Two-electron density-matrix bounds for singlet WO₂, (10e, 10o)

The model geometry, chosen for the singlet, is C2v, with these bond lengths in Å: each W–O 1.70. Angle: O1–W–O2 103°. H is the Coulomb Hamiltonian of 10 electrons in the 10 natural orbitals of a ¹A₁ CASSCF/def2-SVP (core potential on W) solution, with 10 inner orbitals (5 a₁, 1 b₁, 4 b₂) kept full. This finite model is defined by its integrals in double precision, and its lower bounds say nothing about the continuum.

Orbitals (C2v labels; main atomic weights):
1 (a₁): π(W–O); O 2p 72%, W 5d 26%
2 (b₂): σ(W–O); O 2p 67%, W 5d 31%
3 (a₁): mixed; O 2p 77%, W 5d 20%
4 (a₂): π(W–O); O 2p 68%, W 5d 31%
5 (b₁): π(W–O); O 2p 74%, W 5d 25%
6 (a₂): π*(W–O); W 5d 65%, O 2p 31%
7 (b₁): π*(W–O); W 5d 64%, O 2p 23%, non-valence 13%
8 (b₂): σ*(W–O); W 5d 52%, O 2p 30%, non-valence 11%
9 (a₁): π*(W–O); W 5d 52%, O 2p 22%, non-valence 15%
10 (a₁): π*(W–O); W 5d 45%, O 2p 19%, non-valence 14%

The determinant Φ with occupations |2222200000⟩ lies at −215.9173 hartree. E is H's lowest singlet eigenvalue, in millihartree (mEh) from there, and −E will be called the correlation energy. How closely does each positivity condition bound E, and what does it forbid?

Energy bounds are rounded outwards (lower ones down, upper ones up). The gaps and percentages that follow come from the printed numbers, and are rounded down where marked ≥.

⟨H⟩ is linear in the one- and two-electron density matrices (the moments), so its minimum under conditions that every state obeys is a lower bound, here certified in interval arithmetic. The minimizing moments are called the optimum. With annihilators a, occupations n = a†a and their total N, ⟨B†B⟩ ≥ 0 for any linear combination B of monomials aa (D), a†a† (Q) or a†a (G). For aaa (T1) or a†aa (T2), the three-electron terms cancel in ⟨B†B + BB†⟩ ≥ 0. The moments are spin-invariant, and obey the sum rules ⟨X(N − 10)⟩ = ⟨XS_z⟩ = 0 for X = 1 or a†a. So the 10 electrons form 15 singlet and 30 triplet pairs, as do the 10 holes. The 722 distinct moments fill blocks of these sizes.
operators | A₁ | A₂ | B₁ | B₂
D, Q, spin 0 | 19 | 12 | 12 | 12
D, Q, spin 1 | 9 | 12 | 12 | 12
G, spin 0 | 28 | 24 | 24 | 24
G, spin 1 | 28 | 24 | 24 | 24
T1, spin 1/2 | 84 | 82 | 82 | 82
T1, spin 3/2 | 24 | 32 | 32 | 32
T2, spin 1/2 | 256 | 248 | 248 | 248
T2, spin 3/2 | 108 | 114 | 114 | 114

H couples Φ by V = 169 mEh to a function with occupations |2221111000⟩ that lies Δ = 1170 above it, so those two alone reach about Δ/2 − √(V² + Δ²/4) = −24. Full CI (4,956 ¹A₁ functions) gives a state Ψ with the leading weights |2222200000⟩ 0.877, |2221111000⟩ 0.016, |2112200110⟩ 0.0091, |2212110100⟩ 0.0059, |2212101010⟩ 0.0058, |2220220000⟩ 0.0055 and occupations 1.975, 1.950, 1.946, 1.934, 1.932, 0.070, 0.064, 0.055, 0.051, 0.024. Ψ proves E ≤ −216.569 and is numerically exact, so a lower bound's gap to that is its own slack. Among cheaper upper bounds, CISD (99 functions) gives −191, CISDT (527 functions) gives −196 and CISDTQ (1,699 functions) gives −214.2.

In the ladder, Pauli caps each spin orbital at one electron. An eigenvalue is the least value of a condition's mean square over B with coefficients of norm 1, and the last column has those below −10⁻⁵ of the next two conditions, at each optimum.
conditions | E ≥ | gap | gap over −E | seconds | eigenvalues
D | −9797 | 9580.431 | 4424% | 0.2 | Q −4.0, G −20
D+Pauli | −8035 | 7818.431 | 3610% | 0.2 | Q −1.0, G −8.0
DQ | −1715 | 1498.431 | 692% | 0.2 | G −4.0, T1 −0.50
DG | −234.86 | 18.291 | 8.4% | 0.3 | Q −0.051, T1 −0.044
DQG | −229.96 | 13.391 | 6.2% | 0.3 | T1 −0.0085, T2 −0.011
DQG+T1 | −225.23 | 8.661 | 4.0% | 0.9 | T2 −0.0030
DQG+T2 | −218.502 | 1.933 | 0.89% | 7.2 | –
DQG+T1+T2 | −218.502 | 1.933 | 0.89% | 8.2 | –

D alone lets orbital 3 [mixed] hold 3.91 electrons, and Pauli closes 18% of the D gap.

The D+Pauli optimum violates Q, for example on orbitals 2 [σ(W–O)] and 3 [mixed]. For B = a†₂↑a†₃↓, B†B = (1−n₂↑)(1−n₃↓) = 1 − n₂↑ − n₃↓ + n₂↑n₃↓ has the mean 0.006 in Ψ, but −0.601 in that optimum. In all, Q closes 81% of the D+Pauli gap. Imposing this inequality alone gives E ≥ −8024, or 0.2% of the gain from Q. All of Q on these 2 orbitals gives E ≥ −7698, or 5.3% of that gain.

The DQ optimum violates G, for example on orbitals 2 [σ(W–O)], 5 [π(W–O)], 7 [π*(W–O)] and 8 [σ*(W–O)]. Take B₁ = a†₂↑a₈↑ and B₂ = a†₇↓a₅↓.
rounded mean of | Ψ | DQ
B₁†B₁ = (1−n₂↑)n₈↑ = n₈↑ − n₂↑n₈↑ | 0.015 | −0.385
B₂†B₂ = n₅↓(1−n₇↓) = n₅↓ − n₅↓n₇↓ | 0.953 | −0.471
B₁†B₂ = a†₈↑a₂↑a†₇↓a₅↓ = −a†₇↓a†₈↑a₅↓a₂↑ | −0.042 | −1.194
The last column's −0.471 for B₂ is already impossible, and the cross term makes it worse. For B = B₁ + B₂, ⟨B†B⟩ = −0.385 − 0.471 − 2×1.194 = −3.244, against 0.884 in Ψ. In all, G closes 99.1% of the DQ gap. Imposing this 2×2 block alone gives E ≥ −1702, or 0.9% of the gain from G. All of G on these 4 orbitals gives E ≥ −1698, or 1.1% of that gain.

The DG optimum violates Q, for example on orbitals 1, 5 [π(W–O)] and 7 [π*(W–O)]. Take B₁ = a†₇↑a†₇↓, B₂ = a†₅↑a†₅↓ and B₃ = a†₁↑a†₁↓.
rounded mean of | Ψ | DG
B₁†B₁ = (1−n₇↑)(1−n₇↓) = 1 − n₇↑ − n₇↓ + n₇↑n₇↓ | 0.946 | 0.946
B₂†B₂ = (1−n₅↑)(1−n₅↓) = 1 − n₅↑ − n₅↓ + n₅↑n₅↓ | 0.011 | 0.011
B₃†B₃ = (1−n₁↑)(1−n₁↓) = 1 − n₁↑ − n₁↓ + n₁↑n₁↓ | 0.003 | 0.002
B₁†B₂ = a₇↓a₇↑a†₅↑a†₅↓ = a†₅↑a†₅↓a₇↓a₇↑ | −0.073 | −0.095
B₁†B₃ = a₇↓a₇↑a†₁↑a†₁↓ = a†₁↑a†₁↓a₇↓a₇↑ | −0.005 | −0.034
B₂†B₃ = a₅↓a₅↑a†₁↑a†₁↓ = a†₁↑a†₁↓a₅↓a₅↑ | 0.001 | −0.008
For B = B₁ + 5B₂ + 5B₃, the last column gives ⟨B†B⟩ = 0.946 + 25×0.011 + 25×0.002 − 10×0.095 − 10×0.034 − 50×0.008 = −0.419, against 0.566 in Ψ. In all, Q closes 27% of the DG gap. Imposing this 3×3 block alone gives E ≥ −234.79, or 1.4% of the gain from Q. All of Q on these 3 orbitals gives E ≥ −234.79, or 1.4% of that gain.

The DQG optimum violates T1, for example on orbitals 2 [σ(W–O)], 3 [mixed], 8 [σ*(W–O)] and 9 [π*(W–O)]. Take B₁ = a₉↑a₈↓a₃↑ and B₂ = a₈↓a₈↑a₂↑ (braces are anticommutators).
rounded mean of | Ψ | DQG
{B₁†, B₁} = n₃↑n₈↓n₉↑ + (1−n₃↑)(1−n₈↓)(1−n₉↑) = 1 − n₃↑ − n₈↓ − n₉↑ + n₃↑n₈↓ + n₃↑n₉↑ + n₈↓n₉↑ | 0.0121 | 0.0122
{B₂†, B₂} = n₂↑n₈↑n₈↓ + (1−n₂↑)(1−n₈↑)(1−n₈↓) | 0.0105 | 0.0022
{B₁†, B₂} = −[n₈↓ + (1−n₈↓)]a†₃↑a†₉↑a₈↑a₂↑ = −a†₃↑a†₉↑a₈↑a₂↑ | 0.0102 | 0.0078
In the last column the cross term's size exceeds the Cauchy–Schwarz limit √(0.0122×0.0022) = 0.0052. For B = B₁ − 2B₂, ⟨B†B + BB†⟩ = 0.0122 + 4×0.0022 − 4×0.0078 = −0.0102, against 0.0133 in Ψ. In all, T1 closes 35% of the DQG gap. Imposing this 2×2 block alone gives E ≥ −229.93, or 0.6% of the gain from T1. All of T1 on these 4 orbitals gives E ≥ −229.90, or 1.3% of that gain.

The DQG optimum violates T2, for example on orbitals 2 [σ(W–O)], 3 [mixed], 8 [σ*(W–O)] and 9 [π*(W–O)]. Take B₁ = a†₃↓a₉↑a₃↑ and B₂ = a†₃↓a₈↑a₂↑.
rounded mean of | Ψ | DQG
{B₁†, B₁} = n₃↑(1−n₃↓)n₉↑ + (1−n₃↑)n₃↓(1−n₉↑) = n₃↓ − n₃↑n₃↓ + n₃↑n₉↑ − n₃↓n₉↑ | 0.0125 | 0.0125
{B₂†, B₂} = n₂↑(1−n₃↓)n₈↑ + (1−n₂↑)n₃↓(1−n₈↑) | 0.0106 | 0.0025
{B₁†, B₂} = [(1−n₃↓) + n₃↓]a†₃↑a†₉↑a₈↑a₂↑ = a†₃↑a†₉↑a₈↑a₂↑ | −0.0102 | −0.0078
In the last column the cross term's size exceeds the Cauchy–Schwarz limit √(0.0125×0.0025) = 0.0056. For B = B₁ + 2B₂, ⟨B†B + BB†⟩ = 0.0125 + 4×0.0025 − 4×0.0078 = −0.0087, against 0.0141 in Ψ. In all, T2 closes 86% of the DQG gap. Imposing this 2×2 block alone gives E ≥ −229.94, or 0.2% of the gain from T2. All of T2 on these 4 orbitals gives E ≥ −229.90, or 0.5% of that gain.

T2 closes 78% of the DQG+T1 gap. Its eigenvalue −0.0030 at that optimum belongs to B = 0.32 a†₆↑a₇↑a₄↑ − 0.31 n₆↑a₅↑ − 0.25 n₇↑a₅↑ − 0.17 a†₈↑a₇↑a₂↑ − 0.17 a†₆↓a₆↑a₅↓ + …

The optima's moments, here and above, are uncertified. In this selection, n with no arrow counts both spins, and S is an orbital's spin.
rounded mean of | Ψ | DQG+T1+T2 | DQG+T1 | DQG | DQ
n₁ | 1.975 | 1.974 | 1.972 | 1.972 | 1.000
n₂ | 1.950 | 1.948 | 1.945 | 1.944 | 1.000
n₃ | 1.946 | 1.944 | 1.939 | 1.938 | 1.000
n₄ | 1.934 | 1.933 | 1.928 | 1.925 | 1.000
n₅ | 1.932 | 1.931 | 1.925 | 1.924 | 1.000
n₆ | 0.070 | 0.072 | 0.076 | 0.078 | 1.000
n₇ | 0.064 | 0.065 | 0.071 | 0.074 | 1.000
n₈ | 0.055 | 0.057 | 0.060 | 0.059 | 1.000
n₉ | 0.051 | 0.053 | 0.057 | 0.060 | 1.000
n₁₀ | 0.024 | 0.024 | 0.027 | 0.027 | 1.000
a†₆↑a†₆↓a₄↓a₄↑ | −0.077 | −0.078 | −0.088 | −0.103 | −0.094
a†₇↑a†₇↓a₅↓a₅↑ | −0.073 | −0.074 | −0.082 | −0.094 | −0.050
a†₆↑a†₆↓a₅↓a₅↑ | −0.064 | −0.064 | −0.063 | −0.065 | 0.071
S₄·S₅ | −0.014 | −0.014 | −0.014 | −0.008 | 0.000
S₁·S₁₀ | −0.011 | −0.011 | −0.012 | −0.013 | 0.762

So −218.502 ≤ E ≤ −216.569. CISD provably holds at least 191/229.96 ≥ 83.0% of the correlation energy by DQG, and 191/218.502 ≥ 87.4% by DQG+T1+T2.